Testing eight moments of three qubits

X, Y, Z are Pauli matrices. Does any state have these means?
  (a) ⟨Z₃⟩ = −0.1, ⟨X₁X₃⟩ = 0.1, ⟨X₁Z₂⟩ = 0, ⟨Y₁Y₂⟩ = 0.5, ⟨Z₂X₃⟩ = −0.6, ⟨Y₁X₂Y₃⟩ = 0, ⟨Y₁Y₂Z₃⟩ = 0.3, ⟨Z₁Y₂Y₃⟩ = 1
  (b) ⟨Z₃⟩ = −0.4, ⟨X₁X₃⟩ = 0.4, ⟨X₁Z₂⟩ = −0.2, ⟨Y₁Y₂⟩ = −0.8, ⟨Z₂X₃⟩ = −0.4, ⟨Y₁X₂Y₃⟩ = 0.2, ⟨Y₁Y₂Z₃⟩ = 0.4, ⟨Z₁Y₂Y₃⟩ = 0.2
  (c) ⟨Z₃⟩ = 0.8, ⟨X₁X₃⟩ = 0.2, ⟨X₁Z₂⟩ = 0, ⟨Y₁Y₂⟩ = 0.4, ⟨Z₂X₃⟩ = 0.7, ⟨Y₁X₂Y₃⟩ = −0.4, ⟨Y₁Y₂Z₃⟩ = 0.4, ⟨Z₁Y₂Y₃⟩ = 0.4
  (d) ⟨Z₃⟩ = 0, ⟨X₁X₃⟩ = 0.3, ⟨X₁Z₂⟩ = 0.1, ⟨Y₁Y₂⟩ = 0.3, ⟨Z₂X₃⟩ = 0.5, ⟨Y₁X₂Y₃⟩ = 0.9, ⟨Y₁Y₂Z₃⟩ = −0.3, ⟨Z₁Y₂Y₃⟩ = 0.3

(a) For A = x₁ + x₂·Y₁Y₂ + x₃·Z₃ + x₄·iX₁Y₃ + x₅·iZ₂Y₃ with real x, every state has ⟨A†A⟩ = xᵀMx ≥ 0. Here Mᵢⱼ is the real part of ⟨Oᵢ†Oⱼ⟩, for the operators O in A:
  M₁₁ = 1; M₁₂ = ⟨Y₁Y₂⟩; M₁₃ = ⟨Z₃⟩; M₁₄ = 0; M₁₅ = 0
  M₂₂ = 1; M₂₃ = ⟨Y₁Y₂Z₃⟩; M₂₄ = ⟨Z₁Y₂Y₃⟩; M₂₅ = −⟨Y₁X₂Y₃⟩
  M₃₃ = 1; M₃₄ = ⟨X₁X₃⟩; M₃₅ = ⟨Z₂X₃⟩
  M₄₄ = 1; M₄₅ = ⟨X₁Z₂⟩
  M₅₅ = 1
With the given numbers, M = [[1, 0.5, −0.1, 0, 0], [0.5, 1, 0.3, 1, 0], [−0.1, 0.3, 1, 0.1, −0.6], [0, 1, 0.1, 1, 0], [0, 0, −0.6, 0, 1]]. No principal 2 × 2 minor is negative. Completing squares,
  10xᵀMx = (2/5)(−3x₃ + 5x₅)² + (1/10)(10x₁ + 5x₂ − x₃)² + (1/10)(10x₂ + x₃ + 10x₄)² + (1/620)(25x₂ + 62x₃)² − (435/124)x₂².

The squared forms are independent, so a negative coefficient makes xᵀMx negative for some x, and no state has these means. For example, A = 1 − 2Y₁Y₂ + Z₃ + 2iX₁Y₃ demands 10 − 4⟨Y₁Y₂⟩ + 2⟨Z₃⟩ − 4⟨Y₁Y₂Z₃⟩ − 8⟨Z₁Y₂Y₃⟩ + 4⟨X₁X₃⟩ ≥ 0, but 10 − 4·0.5 + 2·(−0.1) − 4·0.3 − 8 + 4·0.1 = −1.

(b) With the given numbers, M = [[1, −0.8, −0.4, 0, 0], [−0.8, 1, 0.4, 0.2, −0.2], [−0.4, 0.4, 1, 0.4, −0.4], [0, 0.2, 0.4, 1, −0.2], [0, −0.2, −0.4, −0.2, 1]]. Completing squares,
  5xᵀMx = (1/5)(5x₁ − 4x₂ − 2x₃)² + (1/5)(x₂ + 2x₃ + 5x₄ − x₅)² + (2/5)(2x₂ − x₅)² + (2/55)(−4x₃ + 11x₅)² + (31/11)x₃².

No square has a negative coefficient, which proves nothing by itself. But the means are those of |↑↑↑⟩ + 2|↑↑↓⟩ + |↑↓↓⟩ + |↓↑↑⟩ + 2|↓↓↑⟩ + 3|↓↓↓⟩ (with Z = 1 on ↑), of squared norm 20.

(c) With the given numbers, M = [[1, 0.4, 0.8, 0, 0], [0.4, 1, 0.4, 0.4, 0.4], [0.8, 0.4, 1, 0.2, 0.7], [0, 0.4, 0.2, 1, 0], [0, 0.4, 0.7, 0, 1]]. Completing squares,
  10xᵀMx = (2/5)(5x₁ + 2x₂ + 4x₃)² + (2/5)(2x₂ + x₃ + 5x₄)² + (1/80)(16x₃ + 35x₅)² + (2/85)(17x₂ + 10x₅)² − (2085/272)x₅².

No state has these means: A = 2 − Y₁Y₂ − 2Z₃ + iX₁Y₃ + iZ₂Y₃ demands 11 − 4⟨Y₁Y₂⟩ − 8⟨Z₃⟩ + 4⟨Y₁Y₂Z₃⟩ − 2⟨Z₁Y₂Y₃⟩ + 2⟨Y₁X₂Y₃⟩ − 4⟨X₁X₃⟩ − 4⟨Z₂X₃⟩ + 2⟨X₁Z₂⟩ ≥ 0, but 11 − 4·0.4 − 8·0.8 + 4·0.4 − 2·0.4 + 2·(−0.4) − 4·0.2 − 4·0.7 = −0.6.

(d) With the given numbers, M = [[1, 0.3, 0, 0, 0], [0.3, 1, −0.3, 0.3, −0.9], [0, −0.3, 1, 0.3, 0.5], [0, 0.3, 0.3, 1, 0.1], [0, −0.9, 0.5, 0.1, 1]]. Completing squares,
  10xᵀMx = (1/10)(10x₁ + 3x₂)² + (1/10)(−3x₂ + 10x₃ + 3x₄ + 5x₅)² + (1/30)(−15x₂ − x₄ + 15x₅)² + (1/70)(7x₂ + 34x₄)² − (782/105)x₄².

No state has these means: A = 1 − 3Y₁Y₂ + iX₁Y₃ − 3iZ₂Y₃ demands 20 − 6⟨Y₁Y₂⟩ − 6⟨Z₁Y₂Y₃⟩ − 18⟨Y₁X₂Y₃⟩ − 6⟨X₁Z₂⟩ ≥ 0, but 20 − 6·0.3 − 6·0.3 − 18·0.9 − 6·0.1 = −0.4.